Ground state of a quantum tree with six Dirichlet ends

The wires are AB, AD, BC, DE, DF, EG, FH, GJ, HI, AO, BO, EO, FO, GO, HO of length 1. On each, the Hamiltonian is −d²/dx². At an end marked O, ψ = 0. At the vertices A to J, ψ is continuous and its outgoing slopes add up to zero. Bound the lowest level λ₁.

Bounds are rounded outwards (lower ones down, upper ones up), and the tabulated energies are rounded up. Gaps come from the printed bounds.

The total length is 15, and cutting BC, GJ or HI would isolate a part from O, so rearrangement onto an interval with one free end gives λ₁ ≥ π²/900 ≥ 0.0109.

The torsion function w solves −w″ = 1. Its vertex values, named after the vertices, obey Σ(own − neighbour's)/ℓ = Σℓ/2, summed over a vertex's wires, of lengths ℓ:

6A − 2B − 2D = 3
−2A + 6B − 2C = 3
−2B + 2C = 1
−2A + 6D − 2E − 2F = 3
−2D + 6E − 2G = 3
−2D + 6F − 2H = 3
−2E + 6G − 2J = 3
−2F + 6H − 2I = 3
−2H + 2I = 1
−2G + 2J = 1

So (A, B, C, D, E, F, G, H, I, J) = (4, 4, 5, 5, 4, 4, 4, 4, 5, 5)/2.

wire | ℓ | w, with x from the first end | maximum | ∫w | ∫w²
AB | 1 | 2 + x/2 − x²/2 | 17/8 at x = 1/2 | 25/12 | 4.342
AD | 1 | 2 + x − x²/2 | 5/2 at D | 7/3 | 5.467
BC | 1 | 2 + x − x²/2 | 5/2 at C | 7/3 | 5.467
DE | 1 | 5/2 − x²/2 | 5/2 at D | 7/3 | 5.467
DF | 1 | 5/2 − x²/2 | 5/2 at D | 7/3 | 5.467
EG | 1 | 2 + x/2 − x²/2 | 17/8 at x = 1/2 | 25/12 | 4.342
FH | 1 | 2 + x/2 − x²/2 | 17/8 at x = 1/2 | 25/12 | 4.342
GJ | 1 | 2 + x − x²/2 | 5/2 at J | 7/3 | 5.467
HI | 1 | 2 + x − x²/2 | 5/2 at I | 7/3 | 5.467
AO | 1 | 2 − 3x/2 − x²/2 | 2 at A | 13/12 | 1.508
BO | 1 | 2 − 3x/2 − x²/2 | 2 at B | 13/12 | 1.508
EO | 1 | 2 − 3x/2 − x²/2 | 2 at E | 13/12 | 1.508
FO | 1 | 2 − 3x/2 − x²/2 | 2 at F | 13/12 | 1.508
GO | 1 | 2 − 3x/2 − x²/2 | 2 at G | 13/12 | 1.508
HO | 1 | 2 − 3x/2 − x²/2 | 2 at H | 13/12 | 1.508

For a positive function, the least value of −w″/w is a lower bound (Barta), so λ₁ ≥ 1/max w ≥ 0.4000. As a trial state, w gives λ₁ ≤ ∫w/∫w² ≈ 26.75/54.88, at most 0.4875.

Grounding one more vertex (ψ = 0 there) gives a lowest level of at most λ₂. The new torsion function peaks at 51/22 for A, 17/7 for B, 2.466 for C, 2 for D, 51/22 for E, 51/22 for F, 17/7 for G, 17/7 for H, 2.466 for I and 2.466 for J. With D grounded it has A = 1, B = 3/2, C = 2, E = 1, F = 1, G = 3/2, H = 3/2, I = 2, J = 2 and peaks at C, at I and at J, so Barta gives λ₂ ≥ 0.500.

With more digits, the energy of w is 26.750/54.875 ≈ 0.48747, and its variance is 15/54.875 − 0.48747² ≈ 0.03572. Temple's bound is 0.48747 − 0.03572/(0.5 − 0.48747), which leaves nothing. Each further step solves −v″ = w and replaces w by v. The table gives its energy and variance, and Temple's bound both with λ₂ ≥ 0.5 and with λ₂ ≥ 0.707, which an exact count of levels proves.

step | upper | variance | lower, with 0.5 | with 0.707 | smaller gap/upper | time so far
1 | 0.4875 | 0.03572 | no bound | 0.3247 | 33% | <1 ms
2 | 0.48406 | 0.0001215 | 0.47643 | 0.48351 | 0.11% | 2 ms
3 | 0.48402786 | 1.303×10⁻⁶ | 0.4839462 | 0.4840220 | 0.0012% | 4 ms
4 | 0.484027509 | 1.7414×10⁻⁸ | 0.484026418 | 0.484027430 | 1.6×10⁻⁵% | 5 ms